A ring of 17 squares around 1/6 of a flux quantum

A · B C D
E F G H I
J ○ K L M
N O P Q ·

A flux f = 1/6 threads the hole ○, and the lettered unit squares are field-free, with Neumann walls. Bound the lowest eigenvalue λ₁ of the continuum magnetic Laplacian.

Bounds, including those on the difference between two levels, are rounded outwards (lower ones down, upper ones up). Gaps and that difference come from the printed bounds.

For an upper bound, let ψ have constant modulus, and let its phase change only across the strips from the hole to the outside: F, J and O of length 1; KLM of length 3. They add like resistors, to Σ1/length = 10/3, so λ₁ ≤ (π/3)²/(17×10/3) ≤ 0.0194.

From below, split ψ into its means on the squares and a remainder, which costs at least π². That gives 1/λ₁ ≤ 1/a + 1/π², where a is the lowest level of the squares' graph Laplacian, with the phase π/3 on NO. Less 0.00864, that matrix has these Gaussian pivots:

square | neighbours | diagonal | pivot
A | E | 0.99136 | 0.991
B | C G | 1.99136 | 1.991
C | B D H | 2.99136 | 2.489
D | C I | 1.99136 | 1.590
E | A F J | 2.99136 | 1.983
F | E G | 1.99136 | 1.487
G | B F H K | 3.99136 | 2.690
H | C G I L | 3.99136 | 2.905
I | D H M | 2.99136 | 1.764
J | E N | 1.99136 | 1.260
K | G L P | 2.99136 | 2.486
L | H K M Q | 3.99136 | 2.912
M | I L | 1.99136 | 0.801
N | J O | 1.99136 | 1.172
O | N P | 1.99136 | 1.138
P | K O Q | 2.99136 | 1.419
Q | L P | 1.99136 | 0.00015

All 17 are positive, so a > 0.00864 and λ₁ ≥ 0.00863. On Crouzeix–Raviart triangles of diameter h:

h | edges | Liu's bound | linear Ritz | gap/Ritz | time
1 | 114 | 0.0097 | 0.0128 | 24% | 20 ms
1/2 | 432 | 0.0104 | 0.0117 | 11% | 40 ms
1/4 | 1680 | 0.01077 | 0.01127 | 4.4% | 70 ms
1/8 | 6624 | 0.01091 | 0.01112 | 1.9% | 0.3 s

Given Liu's bound on a higher level, Lehmann–Goerisch with quartic elements encloses two.

f | graph bound | given | λ₁ | λ₂ | strips' bound
1/16 | 0.00123 | λ₃ ≥ 0.552 | 0.001589 to 0.001590 | 0.2775 to 0.2777 | 3π²/10880 ≤ 0.00273
1/8 | 0.00491 | λ₃ ≥ 0.556 | 0.006279 to 0.006280 | 0.2684 to 0.2686 | 3π²/2720 ≤ 0.0109
1/6 | 0.00863 | λ₃ ≥ 0.559 | 0.01101 to 0.01102 | 0.2596 to 0.2597 | π²/510 ≤ 0.0194
1/4 | 0.0186 | λ₃ ≥ 0.567 | 0.02372 to 0.02373 | 0.2376 to 0.2377 | 3π²/680 ≤ 0.0436
3/8 | 0.0368 | λ₃ ≥ 0.578 | 0.04662 to 0.04663 | 0.2026 to 0.2028 | 27π²/2720 ≤ 0.0980
7/16 | 0.0443 | λ₃ ≥ 0.58 | 0.05574 to 0.05575 | 0.1900 to 0.1901 | 147π²/10880 ≤ 0.134
1/2 | 0.0472 | λ₃ ≥ 0.581 | 0.05935 to 0.05936 | 0.1852 to 0.1853 | 3π²/170 ≤ 0.175

At f = 1/2 they avoid crossing by 0.125 to 0.126, and the lower quartic state has these probabilities, in percent and uncertified:

 2.2    ·  8.3  9.5 10.2
 1.6  3.9  7.1  8.9  9.9
 0.3    ○  6.4  8.1  9.3
 0.3  1.9  5.0  7.1    ·